Lattice gas on the garnet lattice, with V₁, V₂, V₃ and V₄′

The infinite garnet lattice has sites (0,2,−3), (−1,0,−2), (3,0,−2), (0,−2,−1), (2,−3,0), (−2,−1,0), (2,1,0), (−2,3,0), (0,2,1), (−3,0,2), (1,0,2), (0,−2,3), repeated with periods (4,4,4), (4,−4,4) and (−4,4,4), with metric R² = x² + y² + z². Each site has an occupation n = 0 or 1, and H = Σ V nᵢnⱼ, counting each pair once, with couplings labelled by symmetry class.

class | R² | example | pairs per site
1 | 6 | (2,1,0) to (0,2,1) | 2
2 | 14 | (−2,−1,0) to (0,2,1) | 4
3 | 16 | (2,−3,0) to (2,1,0) | 1
4′ | 20 | (2,1,0) to (−2,3,0), ends share 1 class-1 neighbour | 2

Bound the least energy per site E₀ at each density θ from 0 to 1/2, for (V₁, V₂, V₃, V₄′) = (5, 2, −4, −2), (3, 2, 1, 1) and (5, 4, 3, −2).

With spatial averages θ = ⟨n⟩ and P = ⟨nᵢnⱼ⟩, the energy per site is E = 2V₁P₁ + 4V₂P₂ + V₃P₃ + 2V₄′P₄′. An inequality that holds in every state of a small cluster can be averaged over all the cluster's symmetry images. That makes it a linear constraint on these moments in any configuration, periodic or not. Below, a, b, c, … are the values on a cluster's sites, in order, and brackets give the classes of their pairs. Coexisting domains of two structures attain the chord between their points (θ, E). Kanamori's method proves a chord to be E₀ by writing E minus the chord as a sum of nonnegative terms.

For (5, 2, −4, −2), E = 10P₁ + 8P₂ − 4P₃ − 4P₄′. A search of periodic cells suggests these structures, with moments (θ, P₁, P₂, P₃, P₄′):
I: the empty lattice; (0, 0, 0, 0, 0); E = 0
II: particles only where x ≡ 1 mod 2 (12-site cell, space group I4₁/acd); (1/3, 0, 0, 1/3, 1/3); E = −8/3
III: vacancies only where z ≡ 1 mod 2 (12-site cell, space group I4₁/acd); (2/3, 1/3, 1/3, 2/3, 2/3); E = 2/3

On the pair a (2,1,0), b (−2,3,0) [in class 4′], L₁ = ⟨a(1−b)⟩ = θ − P₄′ ≥ 0.
On the triangle a (2,−3,0), b (2,1,0), c (1,0,2) [bc in class 1; ac in 2; ab in 3], the integer N = b+c−a has ⟨N⟩ = θ and ⟨N²⟩ = 3θ + 2P₁ − 2P₂ − 2P₃, so N(N−1) ≥ 0 gives L₂ = θ + P₁ − P₂ − P₃ ≥ 0.
Chord I–II is exact, as E + 8θ = 4L₁ + 4L₂ + 6P₁ + 12P₂ ≥ 0.
On (−2,−1,0), (0,2,1), (1,0,2) [bc in 1; ab, ac in 2], (a+b+c−1)(a+b+c−2) ≥ 0 gives L₃ = 1 − 3θ + P₁ + 2P₂ ≥ 0.
Chord II–III is exact, as E − (10θ − 6) = 4L₁ + 4L₂ + 6L₃ ≥ 0.

So at chemical potential μ the ground state has θ = 1/3 for −8 < μ < 10. A linear program at fixed θ also bounds E₀, starting from the range that the one-site moment leaves each term alone (Fréchet's inequalities). At the θ of II these already give E₀ ≥ −8/3, which it attains. The L add nothing there.

For (3, 2, 1, 1), E = 6P₁ + 8P₂ + P₃ + 2P₄′. The candidates are:
I: θ = 0, E = 0
IV: particles only at (−2,−1,0), (2,1,0), with periods (4,4,4), (4,−4,4), (−4,4,4) (12-site cell, space group Fddd); (1/6, 0, 0, 0, 0); E = 0
II: θ = 1/3, E = 1
V: particles only at (3,0,−2), (−2,−1,0), (2,1,0), (−2,3,0), (2,5,0), (5,0,2), with periods (4,4,4), (4,−4,4), (−4,4,4) (12-site cell, space group C2/c); (1/2, 1/6, 1/6, 1/3, 1/3); E = 10/3

Chord I–IV is exact, as E = 6P₁ + 8P₂ + P₃ + 2P₄′ ≥ 0.
On a (3,0,−2), b (0,−2,−1), c (2,−3,0), d (2,1,0), e (4,−2,1), f (1,0,2) [ad, bc, ce, df in 1; ab, ac, ae, bd, bf, cf, de, ef in 2; cd in 3; af, be in 4′], N = a+b+c+d+e+f has ⟨N⟩ = 6θ and ⟨N²⟩ = 6θ + 8P₁ + 16P₂ + 2P₃ + 4P₄′, so (N−1)(N−2) ≥ 0 gives L₄ = 1 − 6θ + 4P₁ + 8P₂ + P₃ + 2P₄′ ≥ 0.
Chord IV–II is exact, as E − (6θ − 1) = L₄ + 2P₁ ≥ 0.
On (2,1,0), (0,2,1), (1,0,2) [all pairs in class 1], (a+b+c−1)(a+b+c−2) ≥ 0 gives L₅ = 1 − 3θ + 3P₁ ≥ 0.
On the sites of L₄, N = a+b+c+d+e+f has ⟨N⟩ = 6θ and ⟨N²⟩ = 6θ + 8P₁ + 16P₂ + 2P₃ + 4P₄′, so (N−2)(N−3) ≥ 0 gives L₆ = 3 − 12θ + 4P₁ + 8P₂ + P₃ + 2P₄′ ≥ 0.
Chord II–V is exact, as E − (14θ − 11/3) = (2/3)L₅ + L₆ ≥ 0.
So θ = 1/6 for 0 < μ < 6 and θ = 1/3 for 6 < μ < 14. At θ = 1/2 the linear program's bound, with Fréchet's inequalities always kept, drops from 10/3 to 3 without L₅ and 7/3 without L₆. No other single L matters there.

For (5, 4, 3, −2), E = 10P₁ + 16P₂ + 3P₃ − 4P₄′. The candidates are:
I: θ = 0, E = 0
VI: particles only at (0,2,1), (0,−2,3), with periods (4,4,4), (4,−4,4), (−4,4,4) (12-site cell, space group I4₁22); (1/6, 0, 0, 0, 1/6); E = −2/3
II: θ = 1/3, E = −1/3
VII: particles only at (−1,0,−2), (0,−2,−1), (−2,−1,0), (2,5,0), (5,0,2), (0,2,5), with periods (4,4,4), (4,−4,4), (−4,4,4) (12-site cell, space group I4₁32); (1/2, 1/2, 0, 0, 1/2); E = 3

Chord I–VI is exact, as E + 4θ = 4L₁ + 10P₁ + 16P₂ + 3P₃ ≥ 0.
On a (0,2,−3), b (−1,0,−2), c (−2,−1,0), d (2,1,0), e (−2,3,0), f (0,2,1), g (−3,0,2), k (1,0,2), add these lines, whose means follow the arrows:
  e − (a + c + f + k) → −3θ
  2dk + ab + cg + df + fk → 6P₁
  ad + bd + bf + cf + ck + eg → 6P₂
  af + ce + gk → 3P₃
  −bg − 2de → −3P₄′
  ac − ek → 0, in a further class 5, with R² = 22
  ak − dg → 0, in a further class 6, with R² = 30
Over 2⁸ states the least sum is −1, so L₇ = 1 − 3θ + 6P₁ + 6P₂ + 3P₃ − 3P₄′ ≥ 0.
Chord VI–II is exact, as E − (2θ − 1) = L₁ + L₇ + 4P₁ + 10P₂ ≥ 0.
On the sites of L₇, add:
  −(b + g) − 2(a + k) − 3(c + f) → −12θ
  2dk + ab + bc + cg + ef + fk → 7P₁
  2cf + ad + bd + bf + ck + eg + fg → 8P₂
  af + ce + gk → 3P₃
  −bg − 2de → −3P₄′
  ac − ek → 0, in class 5
  ak − dg → 0, in class 6
Over 2⁸ states the least sum is −4, so L₈ = 4 − 12θ + 7P₁ + 8P₂ + 3P₃ − 3P₄′ ≥ 0.
Chord II–VII is exact, as E − (20θ − 7) = L₁ + 3L₃ + L₈ + 2P₂ ≥ 0.
So θ = 1/6 for −4 < μ < 2 and θ = 1/3 for 2 < μ < 20. At θ = 1/2 the linear program's bound drops from 3 to 17/6 without L₃ and 7/3 without L₈. No other single L matters there.

The searches whose results were kept took 0.3 s, with candidate clusters and inequalities already listed.